A particle in a polyomino of 15 squares

· · A · · ·
· B C · · ·
D E F G H I
· J K L M ·
· N O · · ·

A to O are unit squares. Bound the lowest eigenvalue λ of the continuum −∇² in the lettered region, with ψ = 0 on its walls. Is the five-point finite-difference eigenvalue a bound here?

Bounds are rounded outwards (lower ones down, upper ones up). Gaps and percentages come from the printed bounds.

Enlarging the region lowers λ, so the enclosing 6×5 box gives λ ≥ π²(1/36 + 1/25) ≥ 0.6689. Rounding it into a disc of the same area 15 also lowers it (Faber–Krahn), so λ ≥ 2.4048²π/15 ≥ 1.211. Along a wall-to-wall chord of length ℓ, the kinetic energy is at least π²/ℓ² per unit probability. Summed over the axis-parallel chords through a point, 1/ℓ² is 1/36 + 1/25 = 61/900 in F; 1/36 + 1/16 = 13/144 in E; 1/25 + 1/16 = 41/400 in K; 1/16 + 1/16 = 1/8 in J; 1/36 + 1/4 = 5/18 in G and H; 1/25 + 1/4 = 29/100 in C and O; and no less in A, B, D, I, L, M and N. So λ ≥ 61π²/900 ≥ 0.6689.

The inscribed 2×4 rectangle BCEFJKNO gives λ ≤ 5π²/16 ≤ 3.085. A better trial state mixes the normalized ground states of four rectangles, each extended by zero: u₁ on BCEFJKNO (2×4, level 3.085), u₂ on EFGHJKLM (4×2, level 3.085), u₃ on DEFGHI (6×1, level 10.15) and u₄ on ACFKO (1×5, level 10.27). Where they overlap, (∫uᵢuⱼ, ∫∇uᵢ·∇uⱼ) is (0.509, 0.629) for u₁u₂; (0.359, 0.321) for u₁u₃; (0.558, 1.60) for u₁u₄; (0.561, 1.54) for u₂u₃; (0.427, 0.433) for u₂u₄; (0.281, 0.189) for u₃u₄. These are rounded to the safe side, and ψ = 10u₁ + 10u₂ + u₃ + u₄ has ∫ψ² ≥ 342.462 and ∫|∇ψ|² ≤ 841.478, so λ ≤ 2.458.

Hersch's method gives each shared edge its own number p, and adds p∫ψ² over that edge to the energy on one side and −p∫ψ² on the other, which changes nothing in total. Each square then separates into intervals with these Robin coefficients at their ends (∞ at walls), and λ is at least the lowest square's level. The table gives each interval's two coefficients and its ground state, with rounded constants and coordinates measured within the square, and adds up the exact levels, each rounded down.

square | x ends: ground state | y ends: ground state | level ≥
A | (∞, ∞): sin(πx) | (−2.8, ∞): sinh(2.78(1−y)) | 9.869 − 7.720 = 2.149
B | (∞, −0.4): sin(1.26x) | (−0.9, ∞): sin(0.542(1−y)) | 1.598 + 0.294 = 1.892
C | (0.4, ∞): sin(1.79(1−x)) | (−1.2, 2.8): sinh(1.08(1−y) + 0.41) | 3.206 − 1.177 = 2.029
D | (∞, −2.8): sinh(2.78x) | (∞, ∞): sin(πy) | −7.720 + 9.869 = 2.149
E | (2.8, −0.3): sin(0.938x + 0.32) | (0.3, 0.9): cos(1.01y − 0.29) | 0.879 + 1.027 = 1.906
F | (0.3, 0.9): cos(1.01x − 0.29) | (0, 1.2): cos(0.918y) | 1.027 + 0.842 = 1.869
G | (−0.9, 1.1): sinh(0.862(1−x) + 1.1) | (0.1, ∞): sin(1.63(1−y)) | −0.743 + 2.663 = 1.920
H | (−1.1, 2.8): sinh(0.948(1−x) + 0.35) | (0.2, ∞): sin(1.69(1−y)) | −0.899 + 2.851 = 1.952
I | (−2.8, ∞): sinh(2.78(1−x)) | (∞, ∞): sin(πy) | −7.720 + 9.869 = 2.149
J | (∞, −0.4): sin(1.26x) | (0.9, −0.3): sin(0.524y + 0.53) | 1.598 + 0.274 = 1.872
K | (0.4, 0.7): cos(0.995x − 0.38) | (1.4, 0): cos(0.967(1−y)) | 0.990 + 0.934 = 1.924
L | (−0.7, 1): sinh(0.604(1−x) + 0.70) | (∞, −0.1): sin(1.50y) | −0.365 + 2.263 = 1.898
M | (−1, ∞): (1−x) | (∞, −0.2): sin(1.43y) | 2.050
N | (∞, −0.4): sin(1.26x) | (∞, −0.9): sin(0.542y) | 1.598 + 0.294 = 1.892
O | (0.4, ∞): sin(1.79(1−x)) | (∞, −1.4): sinh(1.14y) | 3.206 − 1.301 = 1.905

Hence λ ≥ 1.869, set by F. Subdividing tightens this. Each row below uses the optimal p on its grid for the lower bound, and Rayleigh–Ritz with piecewise biquadratic functions for the upper one. Graded parts grow as 1:3:5:… from both ends.

parts per side | numbers p | functions | lower | upper | gap/upper | time
1 | 19 | 39 | 1.909 | 2.111 | 9.6% | 8 ms
2 equal | 98 | 197 | 1.974 | 2.087 | 5.4% | 20 ms
4 equal | 436 | 873 | 2.023 | 2.078 | 2.6% | 50 ms
8 equal | 1832 | 3665 | 2.049 | 2.074 | 1.2% | 0.2 s
8 graded | 1832 | 3665 | 2.059 | 2.072 | 0.63% | 0.3 s
16 graded | 7504 | 15009 | 2.0676 | 2.0711 | 0.17% | 0.8 s

The certificate's 1.869 closes 77% of the gap between Faber–Krahn's 1.211 and the upper bound 2.0711.

On a box, the five-point Laplacian always underestimates λ. On this region it gives, in floating point:

spacing | inner points | eigenvalue | verdict
1/2 | 39 | 2.1659 | too high
1/3 | 103 | 2.1385 | too high
1/4 | 197 | 2.1212 | too high
1/6 | 475 | 2.1028 | too high
1/8 | 873 | 2.0936 | too high
1/12 | 2029 | 2.0848 | too high
1/16 | 3665 | 2.0806 | too high
1/24 | 8377 | 2.0767 | too high

So it is not a lower bound here.